Cluster expansion of a lattice gas on the tetragonal hyperhoneycomb net: how to share the energy among clusters

The infinite tetragonal hyperhoneycomb net has sites (0,1,−1), (0,0,0), (0,0,2), (1,0,3), repeated with periods (2,0,0), (0,2,0) and (1,1,6), with metric R² = 3x² + 3y² + z². Each site has an occupation n = 0 or 1, and H = Σ V nᵢnⱼ + Σ W nᵢnⱼnₖ − Σ μ nᵢ, counting each pair once, with couplings labelled by symmetry class. W₁ acts on every image of the triangle (0,1,−1), (0,0,0), (0,0,2) (2 per site). W₂ acts on every image of the triangle (0,1,−1), (0,0,0), (0,2,0) (1 per site).

class | R² | example | pairs per site
1 | 4 | (0,1,−1) to (0,0,0), Δz = ±1 | 1
1′ | 4 | (0,0,0) to (0,0,2), Δz = ±2 | 1/2

Bound the ground-state energy per site, E₀, for (V₁, V₁′, W₁, W₂, μ) = (5, 3, 1, 1, 2), (4, 3, 1, −1, 14) and (4, 3, 1, 1, 14).

With spatial averages θ = ⟨n⟩, P = ⟨nᵢnⱼ⟩ and T = ⟨nᵢnⱼnₖ⟩, the energy per site is E = V₁P₁ + (1/2)V₁′P₁′ + 2W₁T₁ + W₂T₂ − μθ. If a cluster's energy ε averages to E over its symmetry images, then E₀ ≥ min ε. Equal shares divide each coefficient by the number of such terms in the cluster. Optimized shares, from a linear program, move weight between terms that are congruent under the lattice's symmetries. Consistent marginals also allow differences of congruent products that are not in H, which average to zero too. Every bound is checked exactly on all states. The clusters need not be nested, and a site's letter also stands for its value.

sites | cluster | terms in θ, P₁, P₁′, T₁, T₂ | states up to symmetry
6 | a (0,−1,−1), b (0,1,−1), c (0,0,0), d (0,0,2), e (−1,0,3), f (1,0,3) | 6, 4, 1, 4, 2 | 21
8 | a (−1,1,−4), b (1,1,−4), c (0,1,−3), d (0,1,−1), e (0,0,0), f (0,0,2), g (−1,0,3), k (1,0,3) | 8, 5, 2, 6, 2 | 88
10 | a (0,−1,−3), b (0,1,−3), c (0,−1,−1), d (0,1,−1), e (0,0,0), f (0,0,2), g (−1,0,3), k (1,0,3), l (−1,0,5), m (1,0,5) | 10, 4, 5, 8, 2 | 210
12 | a (0,1,−1), b (2,1,−1), c (0,0,0), d (2,0,0), e (0,2,0), f (2,2,0), g (0,0,2), k (2,0,2), l (0,2,2), m (2,2,2), o (1,0,3), p (1,2,3) | 12, 8, 4, 8, 4 | 570

The 6-site cluster can be checked by hand. The table below lists its states up to symmetry, with their sums of the terms in θ, P₁, P₁′, T₁, T₂, and their energies.
For (5, 3, 1, 1, 2), equal shares for (θ, P₁, P₁′, T₁, T₂) are (−1/3, 5/4, 3/2, 1/2, 1/2), which gives ε₁ ≥ −4/3. Adding (1/12)(a + b + e + f) − (1/6)(c + d), which averages to 0, gives ε₁′ ≥ −1.
For (4, 3, 1, −1, 14), equal shares are (−7/3, 1, 3/2, 1/2, −1/2), which gives ε₂ ≥ −61/6. Adding (7/6)(a + b + e + f) − (7/3)(c + d), which averages to 0, gives ε₂′ ≥ −47/6.
For (4, 3, 1, 1, 14), equal shares are (−7/3, 1, 3/2, 1/2, 1/2), which gives ε₃ ≥ −28/3. Adding (31/30)(a + b + e + f) − (31/15)(c + d), which averages to 0, gives ε₃′ ≥ −73/10.

abcdef | sums of its terms | 12ε₁ | 4ε₁′ | 6ε₂ | 6ε₂′ | 6ε₃ | 10ε₃′
000000 | 0, 0, 0, 0, 0 | 0 | 0 | 0 | 0 | 0 | 0
000001 | 1, 0, 0, 0, 0 | −4 | −1 | −14 | −7 | −14 | −13
000011 | 2, 0, 0, 0, 0 | −8 | −2 | −28 | −14 | −28 | −26
000100 | 1, 0, 0, 0, 0 | −4 | −2 | −14 | −28 | −14 | −44
000101 | 2, 1, 0, 0, 0 | 7 | 2 | −22 | −29 | −22 | −47
000111 | 3, 2, 0, 0, 1 | 24 | 8 | −33 | −33 | −27 | −45
001001 | 2, 0, 0, 0, 0 | −8 | −3 | −28 | −35 | −28 | −57
001011 | 3, 0, 0, 0, 0 | −12 | −4 | −42 | −42 | −42 | −70
001100 | 2, 0, 1, 0, 0 | 10 | 2 | −19 | −47 | −19 | −73
001101 | 3, 1, 1, 1, 0 | 27 | 8 | −24 | −45 | −24 | −71
001111 | 4, 2, 1, 2, 1 | 50 | 16 | −32 | −46 | −26 | −64
010001 | 2, 0, 0, 0, 0 | −8 | −2 | −28 | −14 | −28 | −26
010011 | 3, 0, 0, 0, 0 | −12 | −3 | −42 | −21 | −42 | −39
010101 | 3, 1, 0, 0, 0 | 3 | 1 | −36 | −36 | −36 | −60
010111 | 4, 2, 0, 0, 1 | 20 | 7 | −47 | −40 | −41 | −58
011011 | 4, 1, 0, 0, 0 | −1 | 0 | −50 | −43 | −50 | −73
011101 | 4, 2, 1, 2, 0 | 44 | 14 | −29 | −43 | −29 | −69
011111 | 5, 3, 1, 3, 1 | 67 | 22 | −37 | −44 | −31 | −62
110011 | 4, 0, 0, 0, 0 | −16 | −4 | −56 | −28 | −56 | −52
110111 | 5, 2, 0, 0, 1 | 16 | 6 | −61 | −47 | −55 | −71
111111 | 6, 4, 1, 4, 2 | 90 | 30 | −45 | −45 | −33 | −55

For (5, 3, 1, 1, 2), take particles only where z ≡ 2 mod 3 (4-site cell, space group I4₁md). Its moments (θ, P₁, P₁′, T₁, T₂) are (1/2, 0, 0, 0, 0), so E₀ ≤ −1. The table gives a lowest state of each cluster under equal shares, and its lower bounds. Gaps, in brackets, are relative to the ordering energy (a uniformly random configuration’s energy minus this one’s), 1 + 1 = 2. Consistent marginals gain nothing over optimized shares on these clusters. An entry “same” repeats the bound to its left.

sites | lowest state | equal | optimized
6 | 110011 | −4/3 (17%) | −1
8 | 11001011 | −5/4 (13%) | −1
10 | 0011010011 | −1 | same
12 | 001111000011 | −1 | same

So E₀ = −1. On 6 sites equal shares pick 110011, which, averaged over the cluster's symmetries, gives ⟨c⟩ = 0 but ⟨a⟩ = 1, although these are congruent.

For (4, 3, 1, −1, 14), take vacancies only where z ≡ 0, 5 mod 9 (12-site cell, space group I4₁/amd). Its moments are (2/3, 1/3, 1/3, 0, 1/3), so E₀ ≤ −47/6. Gaps, in brackets, are relative to the ordering energy, −11/2 + 47/6 = 7/3. Consistent marginals gain nothing over optimized shares on these clusters.

sites | lowest state | equal | optimized
6 | 110111 | −61/6 (100%) | −47/6
8 | 11011011 | −97/10 (80%) | −47/6
10 | 1111001111 | −10 (93%) | −47/6
12 | 001111111100 | −47/6 | same

So E₀ = −47/6.

For (4, 3, 1, 1, 14), take vacancies only where 4x + 2y + 5z ≡ 0, 1, 2, 5, 7, 14, 16, 19 mod 20 (20-site cell, space group I4₁/a). Its moments are (3/5, 1/5, 1/5, 0, 0), so E₀ ≤ −73/10. Gaps, in brackets, are relative to the ordering energy, −21/4 + 73/10 = 41/20.

sites | lowest state | equal | optimized | marginals
6 | 110011 | −28/3 (99%) | −73/10 | same
8 | 11011011 | −97/10 (117%) | −73/10 | same
10 | 1111001111 | −10 (132%) | −73/10 | same
12 | 001111111100 | −47/6 (26%) | −15/2 (9.8%) | −22/3 (1.6%)

So E₀ = −73/10. On 12 sites optimized shares still allow 001111111100 (1/3) and 110110100111 (2/3), which give ⟨acd⟩ = 0 but ⟨abc⟩ = 1/3.

The linear programs for the two largest clusters took 0.07 s on 10 sites and 0.2 s on 12 sites.